Foreseeing from small pieces where a 2-RDM bound needs help: 8 electrons in 7 orbitals of ethenethiol with its C2–S bond stretched to 2.05 Å

Ethenethiol (C₂H₄S, SMILES C=CS, with its heavy atoms numbered from the left), with its C2–S bond stretched from 1.75 to 2.05 Å. Bond lengths in Å: C1–C2 1.32; C1–H4 1.08. We keep 8 electrons in 7 localized RHF/6-31G* orbitals, and freeze the other 24. Filled in the mean field: 1 = σ(C1–H4), 2 = π(C1–C2), 3 = p(S), 4 = σ(C2–S). Empty: 5 = σ*(C2–S), 6 = π*(C1–C2), 7 = σ*(C1–H4).

H = Σ h_pq E_pq + ½ Σ (pq|rs)(E_pq E_rs − δ_qr E_ps), where E_pq = a_p†a_q + b_p†b_q, and a and b annihilate up and down electrons. Our bounds are for this finite model, defined by these rounded integrals, with h_pq = h_qp, (pq|rs) = (qp|rs) = (rs|pq) and all others zero. Repulsion integrals under 6 were replaced by their mean field. All energies are in millihartree.
h11 = −2914, h22 = −2627, h33 = −2282, h44 = −2935, h55 = −2416, h66 = −2399, h77 = −1989, h14 = −31, h15 = 4, h17 = −178, h23 = −39, h26 = 25, h36 = 51, h45 = −155, h47 = 10, h57 = −28
(11|11) = 700, (11|22) = 372, (11|33) = 168, (11|44) = 227, (11|55) = 231, (11|66) = 395, (11|77) = 647, (22|22) = 461, (22|33) = 201, (22|44) = 324, (22|55) = 341, (22|66) = 466, (22|77) = 371, (33|33) = 460, (33|44) = 366, (33|55) = 348, (33|66) = 209, (33|77) = 165, (44|44) = 544, (44|55) = 490, (44|66) = 342, (44|77) = 225, (55|55) = 494, (55|66) = 365, (55|77) = 231, (66|66) = 497, (66|77) = 393, (77|77) = 650
(12|12) = 17, (16|16) = 24, (17|17) = 157, (24|24) = 12, (25|25) = 11, (26|26) = 136, (27|27) = 12, (34|34) = 22, (35|35) = 16, (36|36) = 7, (45|45) = 134, (46|46) = 14, (56|56) = 17, (67|67) = 18
(11|14) = −9, (11|15) = −30, (11|23) = −11, (11|26) = 110, (11|36) = −24, (11|45) = 42, (11|47) = 12, (11|57) = −11, (22|14) = 6, (22|17) = 75, (22|36) = −27, (22|45) = 95, (22|57) = −10, (33|15) = 6, (33|26) = −33, (33|36) = 31, (33|45) = −78, (33|47) = −9, (44|15) = 10, (44|17) = 20, (44|23) = 15, (44|26) = −86, (44|45) = 31, (44|47) = −15, (44|57) = −7, (55|15) = 11, (55|17) = 27, (55|23) = 11, (55|26) = −93, (55|45) = 59, (55|47) = −12, (55|57) = −8, (66|14) = 6, (66|17) = 86, (66|36) = −29, (66|45) = 105, (66|57) = −13, (77|14) = −7, (77|15) = −26, (77|17) = −9, (77|23) = −11, (77|26) = 107, (77|36) = −24, (77|45) = 43, (77|47) = 13, (77|57) = −10
(12|16) = 20, (12|27) = 12, (12|67) = 15, (14|45) = 6, (15|26) = −12, (16|27) = 14, (16|67) = 18, (17|26) = 36, (17|36) = −8, (17|45) = 14, (17|57) = −10, (23|26) = −14, (24|25) = 10, (24|34) = 8, (24|46) = −12, (24|56) = −13, (25|46) = −11, (25|56) = −13, (26|45) = −42, (26|47) = 7, (27|67) = 14, (34|35) = −16, (34|46) = −6, (34|56) = −7, (36|45) = −21, (45|57) = −8, (46|56) = 15

We want to raise a lower bound on the energy E of the lowest singlet. In a large molecule, trying every condition would be too slow. Can small pieces of it, as in the method of increments, tell us which to add? The variational 2-RDM (two-electron reduced density matrix) lower bound, or bootstrap, is a semidefinite program. Its unknowns are the one- and two-body moments (expectation values), and it minimizes ⟨H⟩ under conditions that the true state meets. The moments that it finds, the minimizer, need not be those of any state. They can be taken real, and averaged over spin rotations and the changes of orbitals' signs that leave H unchanged. We start with the sum rules ⟨N⟩ = 8, ⟨E_pq N⟩ = 8⟨E_pq⟩ and ⟨S²⟩ = 0, and with ⟨O†O⟩ ≥ 0 for every O that removes two electrons (the P condition), adds two (Q) or moves one (G). At each step we try several further conditions, and keep the cheapest that gains at least two thirds as much as the best.

For orbital 1, say, α1 = a1†a1, β1 = b1†b1, α1′ = 1 − α1, n1 = E11, m1 = 2 − n1, S1 is its spin, and z1 and d1 project on zero and double occupation. A configuration lists the number of electrons in each orbital. The upper bound comes from a truncated configuration-interaction (CI) trial state, here multireference CISD (up to two electrons moved from 2222000 or 2022020), at −12887.251. Its main configurations, with their weights rounded down, are 2222000 93.4%, 2022020 3.4%, 2220200 1.4%, 0222002 0.68%, 2121110 0.36%, 1122011 0.17%. We build several such states with the help of full CI, which is affordable here, and pick one with a small error. Full CI also guides the search, by showing how much is left to gain. Numbers are computed in floating point unless they are called proved. Proved bounds are rounded outwards. Unproved energies and gains can be off by 1 in their last digit, as we round them so that they add up. Working uses the printed numbers, an expectation value given without working uses the unrounded moments, and a 0 may be a small number rounded.

We group each empty orbital with the filled one with which it has the largest exchange integral (pq|pq), which gives {1,7}, {2,6}, {3} and {4,5}. A piece is a few of these groups, with the other orbitals frozen at their mean-field occupations. P, Q and G are exact for two electrons or two holes, so the error starts with pairs of groups. We compare them with the lowest singlet of each such piece that has two to four empty orbitals.
piece | filled orbitals | largest integral that excites both | gap
{1,2,6,7} | σ(C1–H4) and π(C1–C2) | (17|26) = 36 | 1.563
{1,4,5,7} | σ(C1–H4) and σ(C2–S) | (17|45) = 14 | 0.021
{2,4,5,6} | π(C1–C2) and σ(C2–S) | (26|45) = −42 | 1.652
If these errors simply added, the whole bound's would be 3.236.

Step 1. P, Q and G give −12892.889, which leaves a gap of 5.638. We show a few of the moments, rounded, in units of 10⁻⁴. We mostly pick ones that differ a lot from the trial state's, or that a test below depends on.
moment | meaning | trial state | minimizer
m1m2 | holes in σ(C1–H4) times holes in π(C1–C2) | 32 | 139
m1n7 | holes in σ(C1–H4) times electrons in σ*(C1–H4) | 307 | 386
m2m4 | holes in π(C1–C2) times holes in σ(C2–S) | 64 | 224
m4n6 | holes in σ(C2–S) times electrons in π*(C1–C2) | 78 | 211
n5n7 | electrons in σ*(C2–S) times electrons in σ*(C1–H4) | 3 | 128
E71² | a pair from σ(C1–H4) to σ*(C1–H4) | −1663 | −1841
E42E65 | electrons from π(C1–C2) to σ(C2–S) and from σ*(C2–S) to π*(C1–C2) | 342 | 481
Against the trial state, the minimizer changes the terms of H that move no electrons by +8.26. Among the others, it saves most on moving a pair from σ(C1–H4) to σ*(C1–H4) (−2.79), then a pair from σ(C2–S) to σ*(C2–S) (−2.53), then two electrons from π(C1–C2) and σ(C2–S) to σ*(C2–S) and π*(C1–C2) (−1.51).
With K = n5 + n6 + n7 electrons excited, ⟨K(K − 1)⟩/⟨K⟩ would be 1 for double excitations alone. It is 1.06 in the trial state and 1.59 in the minimizer, whose excitations come in larger bunches.

To find the numbered tests, we scan thousands of simple inequalities at the minimizer, and pick a few that it breaks, favouring short ones with a large estimated gain.

Erdahl's T1 condition is ⟨O†O + OO†⟩ ≥ 0 for any sum O of products of three annihilators. The three-body terms cancel.
(1) This tests the amplitude for moving two electrons from π(C1–C2) and σ*(C2–S) to σ(C2–S) and π*(C1–C2) with the T1 operators u = a4a5b6, v = a2a5b5 and w = a4b5a6, writing (u,v) for ⟨u†v + vu†⟩.
(u,u) = ⟨α4α5β6 + α4′α5′β6′⟩ = ⟨½ m4 − ¼ m4n5 − ¼ m4n6 + ¼ n5n6 + ⅓ S4·S5 − ⅓ S4·S6 − ⅓ S5·S6⟩ = ½(410) − ¼(787) − ¼(211) + ¼(218) + ⅓(−23) − ⅓(18) − ⅓(−14) = 1
(v,v) = ⟨α2α5β5 + α2′α5′β5′⟩ = ⟨½ m2 + d5 − ½ m2n5⟩ = ½(833) + 195 − ½(226) = 498.5
(w,w) = ⟨α4β5α6 + α4′β5′α6′⟩ = ⟨½ m4 − ¼ m4n5 − ¼ m4n6 + ¼ n5n6 − ⅓ S4·S5 + ⅓ S4·S6 − ⅓ S5·S6⟩ = ½(410) − ¼(787) − ¼(211) + ¼(218) − ⅓(−23) + ⅓(18) − ⅓(−14) ≈ 28.3
(u,v) = ⟨a4†b6†b5a2⟩ = ⟨⅓ E42E65 + ⅙ E62E45⟩ = ⅓(481) + ⅙(−287) = 112.5
(u,w) = ⟨−a5†b6†b5a6⟩ = ⟨⅔ S5·S6⟩ = ⅔(−14) ≈ −9.3
(v,w) = ⟨−a4†a6†a5a2⟩ = ⟨−⅙ E42E65 + ⅙ E62E45⟩ = −⅙(481) + ⅙(−287) = −128
For O = 3u − v − w, (O,O) = 9(1) + 498.5 + 28.3 − 6(112.5) − 6(−9.3) + 2(−128) ≈ −339, which is impossible. The trial state gives 110.

T2 is like T1, but for products of a creator followed by two annihilators.
(2) This tests the amplitude for moving two electrons from σ(C1–H4) and π*(C1–C2) to π(C1–C2) and σ*(C1–H4) with the T2 operators u = E21a7, v = E27a1 and w = E67a7.
(u,u) = ⟨m1 − ½ m1m2 − ½ m1n7 + ½ m2n7 − 2 S1·S2⟩ = 198 − ½(139) − ½(386) + ½(133) − 2(−9) = 20
(v,v) = ⟨m1 − ½ m1m2 − ½ m1n7 + ½ m2n7 − 2 S2·S7⟩ = 198 − ½(139) − ½(386) + ½(133) − 2(8) = −14, which is already impossible
(w,w) = ⟨½ n6 + d7 − ½ n6n7⟩ = ½(851) + 95 − ½(135) = 453
(u,v) = ⟨−½ m1 + ¼ m1m2 + ¼ m1n7 − ¼ m2n7 + S1·S2 − S1·S7 + S2·S7⟩ = −½(198) + ¼(139) + ¼(386) − ¼(133) + (−9) − (−4) + 8 = 2
(u,w) = ⟨½ E21E76⟩ = ½(−322) = −161
(v,w) = ⟨−½ E21E76 − ½ E71E26⟩ = −½(−322) − ½(146) = 88
For O = 2u − 2v + w, (O,O) = 4(20) + 4(−14) + 453 − 8(2) + 4(−161) − 4(88) = −535, which is impossible. The trial state gives 160.

Braces limit O to some orbitals. Doublet or quartet limits O to that spin. We can ask that a few orbitals have a positive reduced density matrix, with only the electron numbers and spins that the other orbitals can complete. Its higher moments are new unknowns, shared with any other condition on those orbitals.
A condition's cost is its number of Lagrange multipliers: one for an equation or inequality, and r(r + 1)/2 for each spin block with r rows, which makes 3724 for P, Q and G. Its gain is the rise in the bound when we add it and solve again. Its gain in its piece is defined in the same way, for the piece made of its own orbitals, with the conditions kept so far that lie there.
condition | cost | gain in its piece | gain
T1 on {1,2,6,7} | 220 | 1.527 | 1.307
T1 on {1,4,5,7} | 220 | 0.018 | 0.419
quartet T2 on {1,2,6,7} | 300 | 1.527 | 1.304
quartet T2 on {1,4,5,7} | 300 | 0.018 | 0.498
quartet T2 on {2,4,5,6} | 300 | 1.519 | 1.106
density matrix of {2,4,5,6} | 902 | 1.652 | 1.426
We keep T1 on {1,2,6,7}, and the gap falls to 4.331.

Step 2.
moment | meaning | trial state | minimizer
m2m4 | holes in π(C1–C2) times holes in σ(C2–S) | 64 | 235
m4n5 | holes in σ(C2–S) times electrons in σ*(C2–S) | 660 | 793
n5n6 | electrons in σ*(C2–S) times electrons in π*(C1–C2) | 77 | 214
n5n7 | electrons in σ*(C2–S) times electrons in σ*(C1–H4) | 3 | 143
E54² | a pair from σ(C2–S) to σ*(C2–S) | −2426 | −2624
⟨K(K − 1)⟩/⟨K⟩ is 1.53, against 1.06 in the trial state.

The negative eigenvalues of the whole T1 matrix, over spin orbitals, add up to −1173 in those units, with most weight on products of the orbitals 256 (14%), 456 (11%), 147 (9%) and 245 (8%). Those of T2 add up to −5588, led by 4†26 (4%), 5†56 (3%), 5†45 (3%) and 2†45 (3%).

(3) This tests the amplitude for moving two electrons from π(C1–C2) and σ*(C2–S) to σ(C2–S) and π*(C1–C2) with the T1 operators u = a4a5b6, v = a2a5b5 and w = a2a6b6.
(u,u) = ⟨α4α5β6 + α4′α5′β6′⟩ = ⟨½ m4 − ¼ m4n5 − ¼ m4n6 + ¼ n5n6 + ⅓ S4·S5 − ⅓ S4·S6 − ⅓ S5·S6⟩ = ½(415) − ¼(793) − ¼(208) + ¼(214) + ⅓(−24) − ⅓(10) − ⅓(−13) = 3.75
(v,v) = ⟨α2α5β5 + α2′α5′β5′⟩ = ⟨½ m2 + d5 − ½ m2n5⟩ = ½(821) + 196 − ½(241) = 486
(w,w) = ⟨α2α6β6 + α2′α6′β6′⟩ = ⟨½ m2 + d6 − ½ m2n6⟩ = ½(821) + 387 − ½(1584) = 5.5
(u,v) = ⟨a4†b6†b5a2⟩ = ⟨⅓ E42E65 + ⅙ E62E45⟩ = ⅓(476) + ⅙(−277) = 112.5
(u,w) = ⟨a2†a6†a5a4⟩ = ⟨⅙ E24E65 − ⅙ E64E25⟩ = ⅙(40) − ⅙(29) ≈ 1.8
(v,w) = ⟨a6†b6†b5a5⟩ = ⟨½ E65²⟩ = ½(62) = 31
For O = 4u − v + w, (O,O) = 16(3.75) + 486 + 5.5 − 8(112.5) + 8(1.8) − 2(31) ≈ −396, which is impossible. The trial state gives 111.

(4) This tests the amplitude for moving two electrons from π(C1–C2) and σ*(C2–S) to σ(C2–S) and π*(C1–C2) with the T2 operators u = E65a4, v = E24a4 and w = E64a5.
(u,u) = ⟨n5 − ½ m4n5 + ½ m4n6 − ½ n5n6 − 2 S5·S6⟩ = 58
(v,v) = ⟨½ m2 + z4 − ½ m2m4⟩ = 478
(w,w) = ⟨n5 − ½ m4n5 + ½ m4n6 − ½ n5n6 − 2 S4·S6⟩ = 11
(u,v) = ⟨½ E42E65⟩ = 238
(u,w) = ⟨−½ n5 + ¼ m4n5 − ¼ m4n6 + ¼ n5n6 − S4·S5 + S4·S6 + S5·S6⟩ = 6
(v,w) = ⟨−½ E42E65 − ½ E62E45⟩ = −99
For O = 2u − v − w, (O,O) = 4(58) + 478 + 11 − 4(238) − 4(6) + 2(−99) = −453, which is impossible. The trial state gives 124.

T2′ extends T2 by letting each of its two squares add its own single annihilators, on any of the same orbitals, to O.
condition | cost | gain in its piece | gain
quartet T2 on {2,4,5,6} | 300 | 1.519 | 0.939
T1 on {1,3,4,5,7} | 875 | 0.009 | 0.488
density matrix of {1,2,6,7} | 902 | 0.036 | 0.360
density matrix of {1,4,5,7} | 902 | 0.021 | 1.012
density matrix of {2,4,5,6} | 902 | 1.652 | 1.341
quartet T2 on {1,3,4,5,7} | 1275 | 0.016 | 0.358
T2′ on {1,2,6,7} | 2928 | 0.034 | 0.264
T2′ on {1,4,5,7} | 2928 | 0.021 | 0.610
We keep quartet T2 on {2,4,5,6}, and the gap falls to 3.392.

Step 3.
moment | meaning | trial state | minimizer
m1n5 | holes in σ(C1–H4) times electrons in σ*(C2–S) | 5 | 130
n5n7 | electrons in σ*(C2–S) times electrons in σ*(C1–H4) | 3 | 142
n6n7 | electrons in π*(C1–C2) times electrons in σ*(C1–H4) | 31 | 94
E54² | a pair from σ(C2–S) to σ*(C2–S) | −2426 | −2528
E61E52 | electrons from σ(C1–H4) to π*(C1–C2) and from π(C1–C2) to σ*(C2–S) | −192 | −669
⟨K(K − 1)⟩/⟨K⟩ is 1.40, against 1.06 in the trial state.

(5) This tests the amplitude for moving two electrons from σ(C1–H4) and π(C1–C2) to σ*(C2–S) and π*(C1–C2) with the T2 operators u = E61a7, v = E61a5 and w = E25a7.
(u,u) = ⟨n7 + ½ m1n6 − ½ m1n7 − ½ n6n7 − 2 S1·S6⟩ = 9
(v,v) = ⟨n5 − ½ m1n5 + ½ m1n6 − ½ n5n6 − 2 S1·S6⟩ = 332
(w,w) = ⟨2 − m2 − n5 − n7 + ½ m2n5 + ½ m2n7 + ½ n5n7 − 2 S2·S5⟩ = 18742
(u,v) = ⟨E75 − ½ E75m1 − ½ E75n6⟩ = 66
(u,w) = ⟨E61E52⟩ = −669
(v,w) = ⟨−½ E61E72⟩ = 187
For O = 20u − 4v + w, (O,O) = 400(9) + 16(332) + 18742 − 160(66) + 40(−669) − 8(187) = −11162, which is impossible. The trial state gives 17463.

From here on, if no candidate gains much, we also try T2′ on one or two pieces of three groups, which we pick by an estimate on the whole molecule.
condition | cost | gain in its piece | gain
T1 on {1,4,5,7} | 220 | 0.018 | 0.296
quartet T2 on {1,2,6,7} | 300 | 0.000 | 0.094
T1 on {1,3,4,5,7} | 875 | 0.009 | 0.469
density matrix of {2,4,5,6} | 902 | 0.133 | 0.402
quartet T2 on {2,3,4,5,6} | 1275 | 0.358 | 0.226
We keep T1 on {1,3,4,5,7}, and the gap falls to 2.923.

Step 4.
moment | meaning | trial state | minimizer
m1n5 | holes in σ(C1–H4) times electrons in σ*(C2–S) | 5 | 168
m1n7 | holes in σ(C1–H4) times electrons in σ*(C1–H4) | 307 | 340
m3n7 | holes in p(S) times electrons in σ*(C1–H4) | 1 | 25
n5n7 | electrons in σ*(C2–S) times electrons in σ*(C1–H4) | 3 | 170
E71² | a pair from σ(C1–H4) to σ*(C1–H4) | −1663 | −1738
Against the trial state, the minimizer changes the terms of H that move no electrons by +5.82. Among the others, it saves most on moving a pair from σ(C1–H4) to σ*(C1–H4) (−1.18), then a pair from σ(C2–S) to σ*(C2–S) (−1.18), then two electrons from π(C1–C2) and σ(C2–S) to σ*(C2–S) and π*(C1–C2) (−1.16).
⟨K(K − 1)⟩/⟨K⟩ is 1.42, against 1.06 in the trial state.

The negative eigenvalues of T1 add up to −678, led by 127 (11%), 256 (9%), 167 (8%) and 245 (8%). Those of T2 add up to −3368, led by 6†17 (3%), 2†26 (3%), 2†17 (3%) and 6†26 (2%).

(6) This tests the amplitude for moving an electron from σ*(C2–S) to σ*(C1–H4) with the T1 operators u = a1a3a7, v = a2a3a6 and w = a1a3a5.
(u,u) = ⟨α1α3α7 + α1′α3′α7′⟩ = ⟨½ n7 + ¼ m1m3 − ¼ m1n7 − ¼ m3n7 + ⅓ S1·S3 + ⅓ S1·S7 + ⅓ S3·S7⟩ = 3
(v,v) = ⟨α2α3α6 + α2′α3′α6′⟩ = ⟨½ n6 + ¼ m2m3 − ¼ m2n6 − ¼ m3n6 + ⅓ S2·S3 + ⅓ S2·S6 + ⅓ S3·S6⟩ = 12
(w,w) = ⟨α1α3α5 + α1′α3′α5′⟩ = ⟨½ n5 + ¼ m1m3 − ¼ m1n5 − ¼ m3n5 + ⅓ S1·S3 + ⅓ S1·S5 + ⅓ S3·S5⟩ = 156
(u,v) = ⟨a1†a7†a6a2⟩ = ⟨⅙ E12E76 − ⅙ E72E16⟩ = −6
(u,w) = ⟨a7†a5 − a7†a5α1′ − a7†a5α3′⟩ = ⟨½ E75 − ⅙ E75m1 − ⅙ E75m3 − ⅙ E71E15 − ⅙ E73E35⟩ = 22
(v,w) = ⟨a2†a6†a5a1⟩ = ⟨⅙ E21E65 − ⅙ E61E25⟩ = −3
For O = 8u + 3v − w, (O,O) = 64(3) + 9(12) + 156 + 48(−6) − 16(22) − 6(−3) = −166, which is impossible. The trial state gives 259.

condition | cost | gain in its piece | gain
density matrix of {2,4,5,6} | 902 | 0.133 | 0.354
quartet T2 on {1,3,4,5,7} | 1275 | 0.008 | 0.036
T2′ on {1,4,5,7} | 2928 | 0.021 | 0.205
T2′ on {2,3,4,5,6} | 10455 | 0.586 | 0.422
T2′ on {1,2,4,5,6,7} | 30201 | 1.935 | 1.620
We keep T2′ on {1,2,4,5,6,7}, and the gap falls to 1.303.

At three of the four steps, a condition with the largest gain in its piece also gained most in the whole. These four additions cost 31596. Leaving out each addition in turn would lose 0.000, 0.000, 0.001 and 1.620. So quartet T2 on {2,4,5,6}, for one, could now be dropped. For comparison, P, Q and G would leave 1.701 with all of T1 at a cost of 6958, or 0.766 with all of T2′ at a cost of 74781.

For the conditions that we kept, the Lagrange multipliers write H as a constant plus terms with nonnegative expectation values (a sum-of-squares certificate, too long to print). Rounding them and the trial state, checking in exact arithmetic and rounding the result outwards proves −12888.555 ≤ E ≤ −12887.250.
Evaluating the certificate in the trial state shows where the remaining gap is, rounded so as to add up: 0.069 in P, 0.164 in Q, 0.605 in G, 0.005 in T1 on {1,3,4,5,7} and 0.460 in T2′ on {1,2,4,5,6,7}. The other conditions have under 0.001 each. Full CI gives −12887.900, so 0.649 of the gap is the trial state's own error.